Testing six moments of three qubits

X, Y, Z are Pauli matrices. Does any state have these means?
  (a) ⟨X₁X₂⟩ = 0.1, ⟨X₁Z₂⟩ = −0.5, ⟨Y₂Y₃⟩ = −0.5, ⟨Y₁Y₂X₃⟩ = 0.3, ⟨Z₁X₂Z₃⟩ = −0.5, ⟨Z₁Z₂Z₃⟩ = −0.4
  (b) ⟨X₁X₂⟩ = 0.1, ⟨X₁Z₂⟩ = 0.1, ⟨Y₂Y₃⟩ = −0.4, ⟨Y₁Y₂X₃⟩ = −0.3, ⟨Z₁X₂Z₃⟩ = 0.5, ⟨Z₁Z₂Z₃⟩ = −0.8
  (c) ⟨X₁X₂⟩ = 0.5, ⟨X₁Z₂⟩ = 0, ⟨Y₂Y₃⟩ = −0.5, ⟨Y₁Y₂X₃⟩ = 0.7, ⟨Z₁X₂Z₃⟩ = 0.9, ⟨Z₁Z₂Z₃⟩ = 0.1
  (d) ⟨X₁X₂⟩ = −0.3, ⟨X₁Z₂⟩ = 0.5, ⟨Y₂Y₃⟩ = −0.4, ⟨Y₁Y₂X₃⟩ = 0, ⟨Z₁X₂Z₃⟩ = 0.6, ⟨Z₁Z₂Z₃⟩ = −0.6

(a) For A = x₁ + x₂·X₁X₂ + x₃·X₁Z₂ + x₄·iY₁Z₃ + x₅·Y₂Y₃ with real x, every state has ⟨A†A⟩ = xᵀMx ≥ 0. Here Mᵢⱼ is the real part of ⟨Oᵢ†Oⱼ⟩, for the operators O in A:
  M₁₁ = 1; M₁₂ = ⟨X₁X₂⟩; M₁₃ = ⟨X₁Z₂⟩; M₁₄ = 0; M₁₅ = ⟨Y₂Y₃⟩
  M₂₂ = 1; M₂₃ = 0; M₂₄ = −⟨Z₁X₂Z₃⟩; M₂₅ = 0
  M₃₃ = 1; M₃₄ = −⟨Z₁Z₂Z₃⟩; M₃₅ = 0
  M₄₄ = 1; M₄₅ = −⟨Y₁Y₂X₃⟩
  M₅₅ = 1
With the given numbers, M = [[1, 0.1, −0.5, 0, −0.5], [0.1, 1, 0, 0.5, 0], [−0.5, 0, 1, 0.4, 0], [0, 0.5, 0.4, 1, −0.3], [−0.5, 0, 0, −0.3, 1]]. No principal 2 × 2 minor is negative. Completing squares,
  10xᵀMx = (1/10)(x₁ + 10x₂ + 5x₄)² + (1/10)(−5x₁ + 10x₃ + 4x₄)² + (1/10)(−5x₁ − 3x₄ + 10x₅)² + (49/10)x₁² + 5x₄².

No square has a negative coefficient, which proves nothing by itself. But the means are those of |↑↑↑⟩ − |↑↓↑⟩ − |↑↓↓⟩ − 3|↓↑↑⟩ + 2|↓↑↓⟩ − 2|↓↓↓⟩ (with Z = 1 on ↑), of squared norm 20.

(b) With the given numbers, M = [[1, 0.1, 0.1, 0, −0.4], [0.1, 1, 0, −0.5, 0], [0.1, 0, 1, 0.8, 0], [0, −0.5, 0.8, 1, 0.3], [−0.4, 0, 0, 0.3, 1]]. Completing squares,
  10xᵀMx = (1/10)(x₁ + 10x₂ − 5x₄)² + (1/10)(x₁ + 10x₃ + 8x₄)² + (1/10)(−4x₁ + 3x₄ + 10x₅)² + (1/20)(9x₁ + 2x₄)² + (83/20)x₁².

The means pass, and are those of |↑↑↑⟩ + |↑↓↑⟩ + |↓↑↑⟩ + |↓↑↓⟩ + 4|↓↓↓⟩, of squared norm 20.

(c) With the given numbers, M = [[1, 0.5, 0, 0, −0.5], [0.5, 1, 0, −0.9, 0], [0, 0, 1, −0.1, 0], [0, −0.9, −0.1, 1, −0.7], [−0.5, 0, 0, −0.7, 1]]. Completing squares,
  10xᵀMx = (1/10)(10x₃ − x₄)² + (5/2)(2x₁ + x₂ − x₅)² + (1/30)(15x₂ − 18x₄ + 5x₅)² + (4/15)(−3x₄ + 5x₅)² − (33/10)x₄².

The squared forms are independent, so a negative coefficient makes xᵀMx negative for some x, and no state has these means. For example, A = X₁X₂ + iY₁Z₃ + Y₂Y₃ demands 3 − 2⟨Z₁X₂Z₃⟩ − 2⟨Y₁Y₂X₃⟩ ≥ 0, but 3 − 2·0.9 − 2·0.7 = −0.2.

(d) With the given numbers, M = [[1, −0.3, 0.5, 0, −0.4], [−0.3, 1, 0, −0.6, 0], [0.5, 0, 1, 0.6, 0], [0, −0.6, 0.6, 1, 0], [−0.4, 0, 0, 0, 1]]. Completing squares,
  10xᵀMx = (2/5)(−2x₁ + 5x₅)² + (2/5)(−3x₂ + 3x₃ + 5x₄)² + (1/160)(−15x₁ + 32x₂ + 18x₃)² + (1/1120)(107x₁ + 70x₃)² − (113/35)x₁².

No state has these means: A = 2 + 2X₁X₂ − 2X₁Z₂ + 2iY₁Z₃ + Y₂Y₃ demands 17 + 8⟨X₁X₂⟩ − 8⟨X₁Z₂⟩ + 4⟨Y₂Y₃⟩ − 8⟨Z₁X₂Z₃⟩ + 8⟨Z₁Z₂Z₃⟩ − 4⟨Y₁Y₂X₃⟩ ≥ 0, but 17 + 8·(−0.3) − 8·0.5 + 4·(−0.4) − 8·0.6 + 8·(−0.6) = −0.6.